Cluster expansion of a lattice gas on the strained honeycomb lattice: how to share the energy among clusters

The infinite strained honeycomb lattice has sites (0,0), (0,2), repeated with periods (1,3) and (−1,3), with metric R² = 4x² + y². Each site has an occupation n = 0 or 1, and H = Σ V nᵢnⱼ + Σ W nᵢnⱼnₖ − Σ μ nᵢ, counting each pair once, with couplings labelled by symmetry class. W₁ acts on every image of the triangle (1,−1), (0,0), (0,2) (2 per site). W₂ acts on every image of the triangle (1,−1), (0,0), (2,0) (1 per site).

class | R² | example | pairs per site
1 | 4 | (0,0) to (0,2) | 1/2
2 | 5 | (1,−1) to (0,0) | 1
3 | 13 | (0,0) to (1,3) | 2

Bound the ground-state energy per site, E₀, for (V₁, V₂, V₃, W₁, W₂, μ) = (6, 1, 1, −1, 1, 5), (−6, 4, 2, 1, −1, 9) and (6, 3, −1, 1, 1, 16).

With spatial averages θ = ⟨n⟩, P = ⟨nᵢnⱼ⟩ and T = ⟨nᵢnⱼnₖ⟩, the energy per site is E = (1/2)V₁P₁ + V₂P₂ + 2V₃P₃ + 2W₁T₁ + W₂T₂ − μθ. If a cluster's energy ε averages to E over its symmetry images, then E₀ ≥ min ε. Equal shares divide each coefficient by the number of such terms in the cluster. Optimized shares, from a linear program, move weight between terms that are congruent under the lattice's symmetries. Consistent marginals also allow differences of congruent products that are not in H, which average to zero too. Every bound is checked exactly on all states. The clusters need not be nested, and a site's letter also stands for its value.

sites | cluster | terms in θ, P₁, P₂, P₃, T₁, T₂ | states up to symmetry
4 | a (−1,−1), b (1,−1), c (0,0), d (0,2) | 4, 1, 2, 2, 2, 1 | 12
6 | a (1,−1), b (0,0), c (2,0), d (0,2), e (2,2), f (1,3) | 6, 2, 4, 4, 4, 2 | 24
8 | a (1,−3), b (1,−1), c (0,0), d (2,0), e (0,2), f (2,2), g (1,3), k (1,5) | 8, 4, 4, 8, 8, 2 | 88
10 | a (−1,−1), b (1,−1), c (3,−1), d (0,0), e (2,0), f (0,2), g (2,2), k (−1,3), l (1,3), m (3,3) | 10, 2, 8, 8, 8, 6 | 288
12 | a (1,−3), b (−1,−1), c (1,−1), d (3,−1), e (0,0), f (2,0), g (0,2), k (2,2), l (−1,3), m (1,3), o (3,3), p (1,5) | 12, 4, 8, 12, 12, 6 | 1120

The 6-site cluster can be checked by hand. The table below lists its states up to symmetry, with their sums of the terms in θ, P₁, P₂, P₃, T₁, T₂, and their energies.
For (6, 1, 1, −1, 1, 5), equal shares for (θ, P₁, P₂, P₃, T₁, T₂) are (−5/6, 3/2, 1/4, 1/2, −1/2, 1/2), which gives ε₁ ≥ −11/6. Adding (1/12)(a + f) − (1/24)(b + c + d + e), which averages to 0, gives ε₁′ ≥ −7/4.
For (−6, 4, 2, 1, −1, 9), equal shares are (−3/2, −3/2, 1, 1, 1/2, −1/2), which gives ε₂ ≥ −9. Adding −(3/2)(a + f) + (3/4)(b + c + d + e), which averages to 0, gives ε₂′ ≥ −6.
For (6, 3, −1, 1, 1, 16), equal shares are (−8/3, 3/2, 3/4, −1/2, 1/2, 1/2), which gives ε₃ ≥ −61/6. Adding (5/6)(a + f) − (5/12)(b + c + d + e), which averages to 0, gives ε₃′ ≥ −28/3.

abcdef | sums of its terms | 12ε₁ | 8ε₁′ | 2ε₂ | 4ε₂′ | 12ε₃ | 12ε₃′
000000 | 0, 0, 0, 0, 0, 0 | 0 | 0 | 0 | 0 | 0 | 0
000001 | 1, 0, 0, 0, 0, 0 | −10 | −6 | −3 | −12 | −32 | −22
000010 | 1, 0, 0, 0, 0, 0 | −10 | −7 | −3 | −3 | −32 | −37
000011 | 2, 0, 1, 0, 0, 0 | −17 | −11 | −4 | −11 | −55 | −50
000110 | 2, 0, 0, 0, 0, 0 | −20 | −14 | −6 | −6 | −64 | −74
000111 | 3, 0, 2, 0, 0, 1 | −18 | −12 | −6 | −12 | −72 | −72
001001 | 2, 0, 0, 1, 0, 0 | −14 | −9 | −4 | −11 | −70 | −65
001010 | 2, 1, 0, 0, 0, 0 | −2 | −2 | −9 | −12 | −46 | −56
001011 | 3, 1, 1, 1, 1, 0 | −9 | −6 | −7 | −14 | −69 | −69
001100 | 2, 0, 0, 0, 0, 0 | −20 | −14 | −6 | −6 | −64 | −74
001101 | 3, 0, 1, 1, 0, 0 | −21 | −14 | −5 | −10 | −93 | −93
001110 | 3, 1, 0, 0, 0, 0 | −12 | −9 | −12 | −15 | −78 | −93
001111 | 4, 1, 2, 1, 1, 1 | −10 | −7 | −9 | −15 | −86 | −91
011001 | 3, 0, 0, 2, 0, 0 | −18 | −12 | −5 | −10 | −108 | −108
011011 | 4, 1, 1, 2, 1, 0 | −13 | −9 | −8 | −13 | −107 | −112
011110 | 4, 2, 0, 0, 0, 0 | −4 | −4 | −18 | −24 | −92 | −112
011111 | 5, 2, 2, 2, 2, 1 | −2 | −2 | −12 | −18 | −100 | −110
100001 | 2, 0, 0, 0, 0, 0 | −20 | −12 | −6 | −24 | −64 | −44
100011 | 3, 0, 1, 1, 0, 0 | −21 | −13 | −5 | −19 | −93 | −78
100111 | 4, 0, 2, 2, 0, 1 | −16 | −10 | −5 | −16 | −116 | −106
101011 | 4, 1, 2, 2, 2, 0 | −16 | −10 | −5 | −16 | −92 | −82
101101 | 4, 0, 2, 2, 0, 0 | −22 | −14 | −4 | −14 | −122 | −112
101111 | 5, 1, 3, 3, 2, 1 | −11 | −7 | −5 | −13 | −115 | −110
111111 | 6, 2, 4, 4, 4, 2 | 0 | 0 | −6 | −12 | −108 | −108

For (6, 1, 1, −1, 1, 5), take particles only where x + y ≡ 0 mod 4 (4-site cell). Its moments (θ, P₁, P₂, P₃, T₁, T₂) are (1/2, 0, 1/4, 1/4, 0, 0), so E₀ ≤ −7/4. The table gives a lowest state of each cluster under equal shares, and its lower bounds. Gaps, in brackets, are relative to the ordering energy (a uniformly random configuration’s energy minus this one’s), −9/8 + 7/4 = 5/8. Consistent marginals gain nothing over optimized shares on these clusters.

sites | lowest state | equal | optimized
4 | 1100 | −5/2 (120%) | −9/5 (8.0%)
6 | 101101 | −11/6 (13%) | −7/4
8 | 10001101 | −2 (40%) | −7/4
10 | 1110000111 | −3 (200%) | −7/4
12 | 011100001011 | −5/2 (120%) | −7/4

So E₀ = −7/4. On 4 sites equal shares pick 1100, which, averaged over the cluster's symmetries, gives ⟨a⟩ = 1 but ⟨d⟩ = 0, although these are congruent.

For (−6, 4, 2, 1, −1, 9), take particles only where x ≡ 0 mod 2 (4-site cell). Its moments are (1/2, 1/2, 0, 0, 0, 0), so E₀ ≤ −6. Gaps, in brackets, are relative to the ordering energy, −25/8 + 6 = 23/8. Consistent marginals gain nothing over optimized shares on these clusters.

sites | lowest state | equal | optimized
4 | 0011 | −15/2 (52%) | −6
6 | 011110 | −9 (104%) | −6
8 | 10111101 | −25/4 (8.7%) | −6
10 | 0001111000 | −33/5 (21%) | −6
12 | 111100001111 | −15/2 (52%) | −6

So E₀ = −6.

For (6, 3, −1, 1, 1, 16), take vacancies only where 3x − y ≡ 0, 1 mod 9 (6-site cell). Its moments are (2/3, 1/3, 1/3, 1/2, 1/6, 0), so E₀ ≤ −28/3. Gaps, in brackets, are relative to the ordering energy, −53/8 + 28/3 = 65/24. Consistent marginals gain nothing over optimized shares on these clusters.

sites | lowest state | equal | optimized
4 | 1101 | −14 (172%) | −28/3
6 | 101101 | −61/6 (31%) | −28/3
8 | 10111101 | −23/2 (80%) | −28/3
10 | 1110110111 | −359/30 (97%) | −28/3
12 | 110111001111 | −23/2 (80%) | −28/3

So E₀ = −28/3. On 4 sites equal shares pick 1101, which gives ⟨c⟩ = 0 but ⟨d⟩ = 1.

The linear programs for the two largest clusters took 0.1 s on 10 sites and 0.4 s on 12 sites.